# Bounds from the two-particle reduced Hamiltonian: 6 electrons in 5 orbitals of [CH₂=CHCH₂···H···CH₂OH]⁺ with H1 1.32 Å from C2 and 1.32 Å from C10

The reacting complex [CH₂=CHCH₂···H···CH₂OH]⁺, with H1 1.32 Å from C2 and 1.32 Å from C10, in a straight line. We keep 6 electrons in 5 delocalized RHF/6-31G orbitals, named by their main parts, and freeze the other 34. Filled in the mean field: 1 = sp(O), 2 = σ(C2–H1–C10), 3 = p(O). Empty: 4 = σ*(H1–C10) − σ*(H1–C2), 5 = σ*(H1–C10) + σ*(H1–C2). Only the repulsion integrals that round to at least 30 millihartree in size are kept, and the mean field of the others is included in h.

H = Σ h_pq E_pq + ½ Σ (pq|rs) (E_pq E_rs − δ_qr E_ps), where E_pq = a†_p↑ a_q↑ + a†_p↓ a_q↓. It is defined by these rounded integrals, in units of 10 millihartree, with h_pq = h_qp and (pq|rs) = (qp|rs) = (rs|pq). Any others are zero.
h11 = −352, h22 = −260, h33 = −314, h44 = −191, h55 = −148, h12 = −32, h13 = −7, h14 = 11, h23 = 29, h24 = 13, h25 = −7, h34 = 30, h35 = −4, h45 = −25
(11|11) = 77, (11|22) = 35, (11|33) = 62, (11|44) = 28, (11|55) = 26, (22|22) = 48, (22|33) = 35, (22|44) = 39, (22|55) = 49, (33|33) = 65, (33|44) = 29, (33|55) = 28, (44|44) = 42, (44|55) = 44, (55|55) = 57
(12|12) = 9, (13|13) = 8, (23|23) = 8, (24|24) = 9, (25|25) = 10, (34|34) = 4, (45|45) = 12
(11|12) = 16, (11|13) = 4, (11|14) = −5, (11|23) = −11, (11|24) = −4, (11|34) = −10, (11|45) = 7, (22|12) = −5, (22|13) = −3, (22|23) = 4, (22|25) = 7, (22|35) = 3, (33|12) = 10, (33|13) = 3, (33|14) = −3, (33|23) = −11, (33|34) = −10, (33|45) = 6, (44|12) = −5, (44|23) = 4, (44|34) = 3, (55|12) = −9, (55|13) = −3, (55|23) = 8, (55|25) = 7, (55|34) = 4, (55|35) = 4
(12|23) = −7, (12|34) = −4, (14|24) = −3, (14|45) = 3, (15|25) = −3, (23|25) = 3, (23|34) = 4, (23|45) = −3, (24|34) = 3, (24|45) = −9, (25|35) = 3, (34|45) = −4

Proved bounds are rounded outwards, and the gaps between them come from the printed numbers. Means, estimates and other approximate numbers below are rounded one at a time, so a list of them can miss its exact total in the last digit, and one that shows as zero may just be small. The bounds and gains that are used to compare choices come from unrounded coefficients, so a proof with rounded ones can differ from them. Choices that are combined are tuned again together, so their gains do not simply add.

The aim is to bound the lowest energy E of 6 electrons from below, with a proof that diagonalizes only a two-particle matrix.

## A trial state

H is small enough to diagonalize numerically, so we use the ground state and its energy to choose a short trial state, allowing up to nine configurations and 36 determinants in all. For an upper bound, mix these configurations, where |2↑↓20⟩ means a†_1↑ a†_1↓ a†_2↑ a†_3↓ a†_4↑ a†_4↓ acting on the vacuum, and so on:
φ1 = |22200⟩
φ2 = |20220⟩
φ3 = |20202⟩
φ4 = |2↑↓20⟩ − |2↓↑20⟩
φ5 = |22020⟩
φ6 = |↑↓220⟩ − |↓↑220⟩
φ7 = |↑↓202⟩ − |↓↑202⟩
The determinant |22200⟩ has the energy −2·352 − 2·260 − 2·314 + 77 + 48 + 65 + 4·35 + 4·62 + 4·35 − 2·9 − 2·8 − 2·8 = −1184. By the Slater–Condon rules, the lower triangle of ⟨φi|H + 1184|φj⟩ is
φ1: 0
φ2: 9, 106
φ3: 10, 12, 203
φ4: −6, 2, 0, 196
φ5: 4, 8, 0, 32, 117
φ6: 6, −6, 0, −22, 0, 248
φ7: 6, 0, −22, 0, 0, 24, 488
Take ψ = 50 φ1 − 4 φ2 − 2 φ3 + 2 φ4 − 2 φ5 − φ6 − φ7. Then ⟨ψ|H + 1184|ψ⟩ = −4272 and ⟨ψ|ψ⟩ = 2536, so E ≤ −1184 − 4272/2536 ≤ −1185.68.

## Putting every pair in the lowest pair state

Each of N particles belongs to N − 1 pairs, so H is the sum over all pairs of M/(N − 1), where M = h(1) + h(2) + (N − 1) v(1, 2) is Coleman's reduced Hamiltonian for two particles, and v is the repulsion. If M's lowest eigenvalue is m, then M − m is a sum of projectors on pair states, each of which contributes the square of an operator that removes a pair. There are N(N − 1)/2 pairs, so E ≥ N m/2.

Write s12 for the singlet pair state of orbitals 1 and 2, t12 for their triplets, and so on. The diagonal of M is 2 h_pp + (N − 1)(pp|pp) for s_pp, and h_pp + h_qq + (N − 1)((pp|qq) ± (pq|pq)) for s_pq and t_pq. All eigenvalues below include the off-diagonal elements too, and were bounded in exact arithmetic.

With N = 6 electrons, the diagonal is
s11 −319, s12 −392, s13 −316, s14 −403, s15 −370, s22 −280, s23 −359, s24 −211, s25 −113, s33 −303, s34 −340, s35 −322, s44 −172, s45 −59, s55 −11
t12 −482, t13 −396, t14 −403, t15 −370, t23 −439, t24 −301, t25 −213, t34 −380, t35 −322, t45 −179
Its lowest singlet and triplet eigenvalues are at least −493.11 and −495.31, so E ≥ −3·495.31 = −1485.93.

The same can be done with the 4 holes. The completely filled state has the energy −861. Holes repel each other as electrons do, and their one-particle matrix is minus the Fock matrix of that state, h′_pq = −h_pq − Σ_r (2 (pq|rr) − (pr|rq)):
h′11 = −10, h′22 = −68, h′33 = −39, h′44 = −106, h′55 = −181, h′12 = 23, h′13 = 5, h′15 = 3, h′23 = −18, h′24 = −1, h′25 = −16, h′34 = −11, h′35 = −7, h′45 = −1

With N = 4 holes, the diagonal is
s11 211, s12 54, s13 161, s14 −32, s15 −113, s22 8, s23 22, s24 −30, s25 −72, s33 117, s34 −46, s35 −136, s44 −86, s45 −119, s55 −191
t12 0, t13 113, t14 −32, t15 −113, t23 −26, t24 −84, t25 −132, t34 −70, t35 −136, t45 −191
Its lowest singlet and triplet eigenvalues are at least −208.26 and −192.96, so E ≥ −861 − 2·208.26 = −1277.52.

Holes do better, so go on with holes. The bound is still about 91.8 below the upper bound.

## Limits on how the pairs can be distributed

From now on let s12 and t12 also stand for the mean numbers of hole pairs in those states, and n1 for the mean number of holes in orbital 1. Counting pairs gives 3 n1 = 2 s11 + Σ_q (s1q + t1q), over q ≠ 1. The bound lets all 6 pairs sit in one state, which fermions can't do. None of these quantities can be negative:
- 3 − Σ s, summed over all singlet states, which is half the excess of the total spin squared over its least value.
- 1 − n_p + s_pp, 2 − n_p − n_q + 2 s_pq and 6 − 3 n_p − 3 n_q + 2 t_pq, from squaring the operators that add a pair of holes (the D condition).
- n_p − 2 s_pp, n_p + s_pq − t_pq and 3 n_p − 3 s_pq − t_pq, from squaring the operators that flip a spin in p, or move a particle from p to q without or with a spin matrix (the G condition).
Subtracting any positive multiples of them from H only lowers it, and changes only the diagonal of M and a constant. Subtracting x s_pq or x t_pq lowers that element by 3x, and subtracting x n_p lowers each element by x for each of its particles in p.

Optimizing all 71 quantities together shows that they could raise the bound to about −1223.81 (computed, not proved), and we look for a short proof that comes close to that. We add a few quantities at a time, and stop when the rest would close little of the gap to the upper bound.

## Round 1

The bound so far would be reached by about these numbers of pairs, after sharing out any under 0.1 among the rest:
s35 = 0.11, s44 = 0.56, s55 = 5.33
They imply n ≈ (0.00, 0.00, 0.04, 0.37, 3.59), against (0.00, 0.02, 0.01, 1.98, 2.00) in ψ. That puts more than two holes in orbital 5. By itself a quantity can help only if it is negative for these numbers, and it can be used most heavily if it is nearly zero in ψ. Each table has a selection of the quantities not yet subtracted. Of those that are clearly negative, it has up to seven that are most negative compared with their effect on M, and any with Σ s. Of those that are clearly positive, it has the one that is smallest in ψ. The last column is what each quantity would add alone, with the best multiples (computed, not proved).

| quantity | for these numbers | in ψ | gain |
| --- | --- | --- | --- |
| 3 − Σ s | −3.00 | 0.00 | 15.3 |
| n5 − 2 s55 | −7.07 | 0.00 | 23.7 |
| 6 − 3 n1 − 3 n5 + 2 t15 | −4.77 | 0.01 | 29.6 |
| 6 − 3 n2 − 3 n5 + 2 t25 | −4.77 | 0.00 | 30.2 |
| 6 − 3 n3 − 3 n5 + 2 t35 | −4.88 | 0.01 | 29.7 |
| n3 + s35 − t35 | 0.15 | 0.00 | 0.0 |
| 2 − n4 − n5 + 2 s45 | −1.96 | 0.00 | 23.1 |
| 6 − 3 n4 − 3 n5 + 2 t45 | −5.89 | 0.00 | 15.0 |

Optimizing these together, and leaving out those that add little, leads us to subtract
7.6(6 − 3 n2 − 3 n5 + 2 t25) + 9.6(2 − n4 − n5 + 2 s45)

This leaves the constant 64.8 to pay, and the diagonal of M becomes
s11 211, s12 76.8, s13 161, s14 −22.4, s15 −80.6, s22 53.6, s23 44.8, s24 2.4, s25 −16.8, s33 117, s34 −36.4, s35 −103.6, s44 −66.8, s45 −134.6, s55 −126.2
t12 22.8, t13 113, t14 −22.4, t15 −80.6, t23 −3.2, t24 −51.6, t25 −122.4, t34 −60.4, t35 −103.6, t45 −149
Its lowest singlet and triplet eigenvalues are at least −151.35 and −151.47, so E ≥ −861 − 2·151.47 − 64.8 = −1228.74.

## Where the slack is

As we saw, all the quantities together give about −1223.81. They only change the diagonal of M. The full D, Q and G conditions, whose squares also mix different orbitals, would give about −1185.91 with the same limit on the spin (both computed, not proved).

The lower bound is at most 43.06 below the upper bound. Evaluating each nonnegative part in ψ shows where that slack lies.

| part | slack |
| --- | --- |
| 7.6(6 − 3 n2 − 3 n5 + 2 t25) | 0.02 |
| 9.6(2 − n4 − n5 + 2 s45) | 0.00 |
| the pairs above the lowest eigenvalue of M | 43.04 |

## Result

So −1228.74 ≤ E ≤ −1185.68 is proved for this Hamiltonian. The window is 43.06 wide (about 431 millihartree). Diagonalizing in floating point gives E ≈ −1185.88, which isn't part of the proof.

# The same method for 6 electrons in 5 orbitals of [CH₂=CHCH₂···H···CH₂OH]⁺ with H1 2.38 Å from C2 and 1.10 Å from C10

The reacting complex [CH₂=CHCH₂···H···CH₂OH]⁺, with H1 2.38 Å from C2 and 1.10 Å from C10, in a straight line. Bond lengths in Å: C2–C3 1.49. We keep 6 electrons in 5 delocalized RHF/6-31G orbitals, named by their main parts, and freeze the other 34. Filled in the mean field: 1 = sp(O) − σ(H1–C10), 2 = sp(O) + σ(H1–C10), 3 = p(O). Empty: 4 = π*(C2–C3), 5 = σ*(H1–C10). Only the repulsion integrals that round to at least 20 millihartree in size are kept, and the mean field of the others is included in h.

H = Σ h_pq E_pq + ½ Σ (pq|rs) (E_pq E_rs − δ_qr E_ps), where E_pq = a†_p↑ a_q↑ + a†_p↓ a_q↓. It is defined by these rounded integrals, in units of 10 millihartree, with h_pq = h_qp and (pq|rs) = (qp|rs) = (rs|pq). Any others are zero.
h11 = −328, h22 = −294, h33 = −318, h44 = −112, h55 = −171, h12 = −46, h13 = −13, h14 = −3, h15 = −4, h23 = 20, h24 = 10, h25 = 12, h34 = 16, h35 = 11, h45 = −19
(11|11) = 59, (11|22) = 50, (11|33) = 56, (11|44) = 16, (11|55) = 39, (22|22) = 50, (22|33) = 45, (22|44) = 19, (22|55) = 48, (33|33) = 69, (33|44) = 15, (33|55) = 31, (44|44) = 53, (44|55) = 23, (55|55) = 62
(12|12) = 22, (13|13) = 8, (15|15) = 5, (23|23) = 7, (25|25) = 9, (35|35) = 2, (45|45) = 2
(11|12) = 13, (11|13) = 4, (11|23) = −3, (11|24) = −3, (11|25) = −3, (11|34) = −3, (11|35) = −3, (11|45) = 3, (22|13) = −3, (22|14) = 2, (22|24) = −3, (22|34) = −2, (22|45) = 3, (33|12) = 16, (33|13) = 7, (33|23) = −9, (33|24) = −2, (33|25) = −2, (33|34) = −4, (33|35) = −5, (33|45) = 3, (44|12) = −4, (44|13) = −2, (44|23) = 2, (44|24) = 3, (44|25) = 2, (44|34) = 3, (44|45) = −5, (55|12) = −16, (55|13) = −5, (55|14) = 3, (55|23) = 6, (55|24) = −4, (55|35) = 3, (55|45) = 4
(12|13) = 5, (12|14) = −2, (12|23) = −8, (12|25) = −2, (12|35) = −4, (13|25) = −2, (13|35) = −2, (15|25) = −7, (15|35) = −2, (23|35) = 2, (25|35) = 3, (25|45) = −2

The aim is to bound the lowest energy E of 6 electrons from below, with a proof that diagonalizes only a two-particle matrix.

## A trial state

H is small enough to diagonalize numerically, so we use the ground state and its energy to choose a short trial state, allowing up to nine configurations and 36 determinants in all. For an upper bound, mix these configurations, where |↑↓202⟩ means a†_1↑ a†_2↓ a†_3↑ a†_3↓ a†_5↑ a†_5↓ acting on the vacuum, and so on:
φ1 = |22200⟩
φ2 = |↑↓202⟩ − |↓↑202⟩
φ3 = |20202⟩
φ4 = |22↑↓0⟩ − |22↓↑0⟩
φ5 = |02202⟩
φ6 = |2↑↓02⟩ − |2↓↑02⟩
The determinant |22200⟩ has the energy −2·328 − 2·294 − 2·318 + 59 + 50 + 69 + 4·50 + 4·56 + 4·45 − 2·22 − 2·8 − 2·7 = −1172. By the Slater–Condon rules, the lower triangle of ⟨φi|H + 1172|φj⟩ is
φ1: 0
φ2: 14, 484
φ3: 9, −52, 202
φ4: 4, 0, 0, 70
φ5: 5, −78, 22, 0, 247
φ6: −6, −6, 18, 4, −10, 420
Take ψ = 50 φ1 − 2 φ2 − 3 φ3 − 3 φ4 − φ5 + φ6. Then ⟨ψ|H + 1172|ψ⟩ = −3641 and ⟨ψ|ψ⟩ = 2538, so E ≤ −1172 − 3641/2538 ≤ −1173.43.

## Putting every pair in the lowest pair state

All eigenvalues below include the off-diagonal elements too, and were bounded in exact arithmetic.

With N = 6 electrons, the diagonal is
s11 −361, s12 −262, s13 −326, s14 −360, s15 −279, s22 −338, s23 −352, s24 −311, s25 −180, s33 −291, s34 −355, s35 −324, s44 41, s45 −158, s55 −32
t12 −482, t13 −406, t14 −360, t15 −329, t23 −422, t24 −311, t25 −270, t34 −355, t35 −344, t45 −178
Its lowest singlet and triplet eigenvalues are at least −490.69 and −489.27, so E ≥ −3·490.69 = −1472.07.

The same can be done with the 4 holes. The completely filled state has the energy −895. Holes repel each other as electrons do, and their one-particle matrix is minus the Fock matrix of that state, h′_pq = −h_pq − Σ_r (2 (pq|rr) − (pr|rq)):
h′11 = −18, h′22 = −42, h′33 = −28, h′44 = −85, h′55 = −155, h′12 = 34, h′13 = 12, h′14 = −7, h′23 = −13, h′24 = 4, h′25 = −4, h′34 = −5, h′35 = −3, h′45 = 2

With N = 4 holes, the diagonal is
s11 141, s12 156, s13 146, s14 −55, s15 −41, s22 66, s23 86, s24 −70, s25 −26, s33 151, s34 −68, s35 −84, s44 −11, s45 −165, s55 −124
t12 24, t13 98, t14 −55, t15 −71, t23 44, t24 −70, t25 −80, t34 −68, t35 −96, t45 −177
Its lowest singlet and triplet eigenvalues are at least −178.43 and −177.57, so E ≥ −895 − 2·178.43 = −1251.86.

Holes do better, so go on with holes. The bound is still about 78.4 below the upper bound.

## Limits on how the pairs can be distributed

From now on let s12 and t12 also stand for the mean numbers of hole pairs in those states, and n1 for the mean number of holes in orbital 1. Counting pairs gives 3 n1 = 2 s11 + Σ_q (s1q + t1q), over q ≠ 1. None of these quantities can be negative:
- 3 − Σ s, summed over all singlet states, which is half the excess of the total spin squared over its least value.
- 1 − n_p + s_pp, 2 − n_p − n_q + 2 s_pq and 6 − 3 n_p − 3 n_q + 2 t_pq, from squaring the operators that add a pair of holes (the D condition).
- n_p − 2 s_pp, n_p + s_pq − t_pq and 3 n_p − 3 s_pq − t_pq, from squaring the operators that flip a spin in p, or move a particle from p to q without or with a spin matrix (the G condition).
Subtracting x s_pq or x t_pq lowers that element by 3x, and subtracting x n_p lowers each element by x for each of its particles in p.

Optimizing all 71 quantities together shows that they could raise the bound to about −1210.63 (computed, not proved), and we look for a short proof that comes close to that.

## Round 1

The bound so far would be reached by about these numbers of pairs, after sharing out any under 0.1 among the rest:
s45 = 4.92, s55 = 1.08
They imply n ≈ (0.00, 0.00, 0.00, 1.64, 2.36), against (0.00, 0.01, 0.01, 1.99, 1.98) in ψ. That puts more than two holes in orbital 5. The last column is what each quantity would add alone, with the best multiples (computed, not proved).

| quantity | for these numbers | in ψ | gain |
| --- | --- | --- | --- |
| 3 − Σ s | −3.00 | 0.00 | 0.9 |
| 1 − n4 + s44 | −0.64 | 0.00 | 9.2 |
| 1 − n5 + s55 | −0.28 | 0.01 | 0.6 |
| n5 − 2 s55 | 0.20 | 0.00 | 0.0 |
| 6 − 3 n1 − 3 n5 + 2 t15 | −1.08 | 0.04 | 1.7 |
| 6 − 3 n4 − 3 n5 + 2 t45 | −6.00 | 0.00 | 0.8 |
| 3 n4 − 3 s45 − t45 | −9.84 | 0.05 | 1.7 |
| 3 n5 − 3 s45 − t45 | −7.68 | 0.02 | 1.7 |

Optimizing these together, and leaving out those that add little, leads us to subtract
56.8(1 − n4 + s44) + 8.1(n5 − 2 s55) + 4.7(3 n4 − 3 s45 − t45)

This leaves the constant 56.8 to pay, and the diagonal of M becomes
s11 141, s12 156, s13 146, s14 −12.3, s15 −49.1, s22 66, s23 86, s24 −27.3, s25 −34.1, s33 151, s34 −25.3, s35 −92.1, s44 −96, s45 −88.1, s55 −91.6
t12 24, t13 98, t14 −12.3, t15 −79.1, t23 44, t24 −27.3, t25 −88.1, t34 −25.3, t35 −104.1, t45 −128.3
Its lowest singlet and triplet eigenvalues are at least −130.11 and −130.13, so E ≥ −895 − 2·130.13 − 56.8 = −1212.06.

## Where the slack is

As we saw, all the quantities together give about −1210.63. They only change the diagonal of M. The full D, Q and G conditions, whose squares also mix different orbitals, would give about −1173.66 with the same limit on the spin (both computed, not proved).

The lower bound is at most 38.63 below the upper bound.

| part | slack |
| --- | --- |
| 56.8(1 − n4 + s44) | 0.00 |
| 8.1(n5 − 2 s55) | 0.00 |
| 4.7(3 n4 − 3 s45 − t45) | 0.22 |
| the pairs above the lowest eigenvalue of M | 38.40 |
| rounding of the total and of the rows above | 0.01 |

## Result

So −1212.06 ≤ E ≤ −1173.43 is proved for this Hamiltonian. The window is 38.63 wide (about 386 millihartree). Diagonalizing in floating point gives E ≈ −1173.65, which isn't part of the proof.